Closed walks for free fermions on a tree of eight sites

Each site has one fermion mode, and the number of particles is free. Enclose the lowest eigenvalue E₀ of
  (a) H = (−2c₁†c₂ − 2c₂†c₃ − 3c₂†c₄ − 3c₄†c₅ − 3c₄†c₆ − 3c₅†c₇ − 3c₆†c₈ + h.c.) + c₁†c₁ − c₂†c₂ + c₃†c₃ − c₄†c₄ + c₅†c₅ + c₆†c₆ + c₇†c₇ + c₈†c₈
  (b) H = (−c₁†c₂ − c₂†c₃ + c₂†c₄ − c₄†c₅ − c₄†c₆ − c₅†c₇ − c₆†c₈ + h.c.) + c₁†c₁ + c₃†c₃ + 2c₄†c₄ + c₅†c₅ + c₆†c₆ + 2c₇†c₇ + 2c₈†c₈
  (c) H = (−2c₁†c₂ − 2c₂†c₃ − 2c₂†c₄ − c₄†c₅ − c₄†c₆ − 2c₅†c₇ − 2c₆†c₈ + h.c.)

Bounds, including intermediate ones, are rounded outwards (lower ones down, upper ones up). Percentages come from the rounded numbers as printed.

(a) Let T be the one-particle matrix. Filling its negative levels gives E₀ = (tr T − S)/2, with S = tr |T|. S is bounded through the traces of powers of T, which are sums over closed walks. Here tr T = 4. Applied to each site's unit vector, T, T² and T³ give
  site 1 (and 3, in another order): (1, −2, 0, 0, 0, 0, 0, 0), (5, 0, 4, 6, 0, 0, 0, 0), (5, −36, 4, −6, −18, −18, 0, 0)
  site 2: (−2, −1, −2, −3, 0, 0, 0, 0), (0, 18, 0, 6, 9, 9, 0, 0), (−36, −36, −36, −114, −9, −9, −27, −27)
  site 4: (0, −3, 0, −1, −3, −3, 0, 0), (6, 6, 6, 28, 0, 0, 9, 9), (−6, −114, −6, −46, −111, −111, 9, 9)
  site 5 (and 6): (0, 0, 0, −3, 1, 0, −3, 0), (0, 9, 0, 0, 19, 9, −6, 0), (−18, −9, −18, −111, 37, 9, −63, −27)
  site 7 (and 8): (0, 0, 0, 0, −3, 0, 1, 0), (0, 0, 0, 9, −6, 0, 10, 0), (0, −27, 0, 9, −63, −27, 28, 0)
Their squared norms add up to tr T² = 2·5 + 18 + 28 + 2·19 + 2·10 = 114, tr T⁴ = 2·77 + 522 + 1054 + 2·559 + 2·217 = 3282 and tr T⁶ = 2·2021 + 18504 + 39988 + 2·19198 + 2·6292 = 113514. By Hölder's inequality, √((tr T²)³/tr T⁴) ≤ S ≤ √(n tr T²) for n sites. That is √(114³/3282) ≤ S ≤ √(8·114), or 21.2465 ≤ S ≤ 30.1994.

By the rows' sums of absolute values, every level has a size x between 0 and 10. Sum over the levels a polynomial that is nonnegative there, and whose only odd power is x:
  (2x − 7)²(10 − x)(x + 17) = −4x⁴ + 827x² − 5103x + 8330, so S ≤ (−4·3282 + 827·114 + 8330·8)/5103 ≤ 28.9614
  (x² − 8x + 12)²(x² + 16x + 76) = x⁶ − 92x⁴ + 3760x² − 12288x + 10944, so S ≤ (113514 − 92·3282 + 3760·114 + 10944·8)/12288 ≤ 26.6734
  x(x − 5)²(10 − x)(2x² + 40x + 225) = −2x⁶ + 325x⁴ − 18125x² + 56250x, so S ≥ (2·113514 − 325·3282 + 18125·114)/56250 ≥ 21.8067
Finally, E₀ = (4 − S)/2.

Hence −11.3367 ≤ E₀ ≤ −8.9033, a gap of 22% of the upper bound's depth below the spectrum's mean (at 2). Numerically (uncertified) E₀ ≈ −10.8165, so the upper bound has 79% of the slack.

(b) Here tr T = 10. Applied to each site's unit vector, T, T² and T³ give
  site 1 (and 3): (1, −1, 0, 0, 0, 0, 0, 0), (2, −1, 1, −1, 0, 0, 0, 0), (3, −4, 2, −3, 1, 1, 0, 0)
  site 2: (−1, 0, −1, 1, 0, 0, 0, 0), (−1, 3, −1, 2, −1, −1, 0, 0), (−4, 4, −4, 9, −3, −3, 1, 1)
  site 4: (0, 1, 0, 2, −1, −1, 0, 0), (−1, 2, −1, 7, −3, −3, 1, 1), (−3, 9, −3, 22, −11, −11, 5, 5)
  site 5 (and 6): (0, 0, 0, −1, 1, 0, −1, 0), (0, −1, 0, −3, 3, 1, −3, 0), (1, −3, 1, −11, 9, 4, −9, −1)
  site 7 (and 8): (0, 0, 0, 0, −1, 0, 2, 0), (0, 0, 0, 1, −3, 0, 5, 0), (0, 1, 0, 5, −9, −1, 13, 0)
So tr T² = 2·2 + 3 + 7 + 2·3 + 2·5 = 30, tr T⁴ = 2·7 + 17 + 75 + 2·29 + 2·35 = 234 and tr T⁶ = 2·40 + 149 + 875 + 2·311 + 2·277 = 2280. By Hölder's inequality, √(30³/234) ≤ S ≤ √(8·30), or 10.7417 ≤ S ≤ 15.4920.

Now x ≤ 5:
  (x − 2)²(5 − x)(x + 9) = −x⁴ + 57x² − 196x + 180, so S ≤ (−234 + 57·30 + 180·8)/196 = 729/49 ≤ 14.8776
  (x² − 4x + 3)²(x² + 8x + 19) = x⁶ − 23x⁴ + 235x² − 384x + 171, so S ≤ (2280 − 23·234 + 235·30 + 171·8)/384 = 443/32 ≤ 13.8438
  x(2x − 5)²(5 − x)(8x² + 80x + 225) = −32x⁶ + 1300x⁴ − 18125x² + 28125x, so S ≥ (32·2280 − 1300·234 + 18125·30)/28125 ≥ 11.1114
Finally, E₀ = (10 − S)/2.

Hence −1.9219 ≤ E₀ ≤ −0.5557, a gap of 25% of the upper bound's depth below the spectrum's mean (at 5). Numerically E₀ ≈ −1.4729, so the upper bound has 67% of the slack.

(c) Here tr T = 0. Applied to each site's unit vector, T, T² and T³ give
  site 1 (and 3): (0, −2, 0, 0, 0, 0, 0, 0), (4, 0, 4, 4, 0, 0, 0, 0), (0, −24, 0, 0, −4, −4, 0, 0)
  site 2: (−2, 0, −2, −2, 0, 0, 0, 0), (0, 12, 0, 0, 2, 2, 0, 0), (−24, 0, −24, −28, 0, 0, −4, −4)
  site 4: (0, −2, 0, 0, −1, −1, 0, 0), (4, 0, 4, 6, 0, 0, 2, 2), (0, −28, 0, 0, −10, −10, 0, 0)
  site 5 (and 6): (0, 0, 0, −1, 0, 0, −2, 0), (0, 2, 0, 0, 5, 1, 0, 0), (−4, 0, −4, −10, 0, 0, −10, −2)
  site 7 (and 8): (0, 0, 0, 0, −2, 0, 0, 0), (0, 0, 0, 2, 0, 0, 4, 0), (0, −4, 0, 0, −10, −2, 0, 0)
So tr T² = 2·4 + 12 + 6 + 2·5 + 2·4 = 44, tr T⁴ = 2·48 + 152 + 76 + 2·30 + 2·20 = 424 and tr T⁶ = 2·608 + 1968 + 984 + 2·236 + 2·120 = 4880. By Hölder's inequality, √(44³/424) ≤ S ≤ √(8·44), or 14.1741 ≤ S ≤ 18.7617.

Now x ≤ 6:
  (x − 2)²(6 − x)(x + 10) = −x⁴ + 72x² − 256x + 240, so S ≤ (−424 + 72·44 + 240·8)/256 = 583/32 ≤ 18.2188
  (x² − 5x + 5)²(x² + 10x + 30) = x⁶ − 35x⁴ + 575x² − 1250x + 750, so S ≤ (4880 − 35·424 + 575·44 + 750·8)/1250 = 17.072
  x(x − 3)²(6 − x)(2x² + 24x + 81) = −2x⁶ + 117x⁴ − 2349x² + 4374x, so S ≥ (2·4880 − 117·424 + 2349·44)/4374 ≥ 14.5194
Finally, E₀ = −S/2.

Hence −8.536 ≤ E₀ ≤ −7.2597, a gap of 18% of the upper bound's depth below the spectrum's mean (at 0). Numerically E₀ ≈ −7.8310, so the lower bound has 55% of the slack.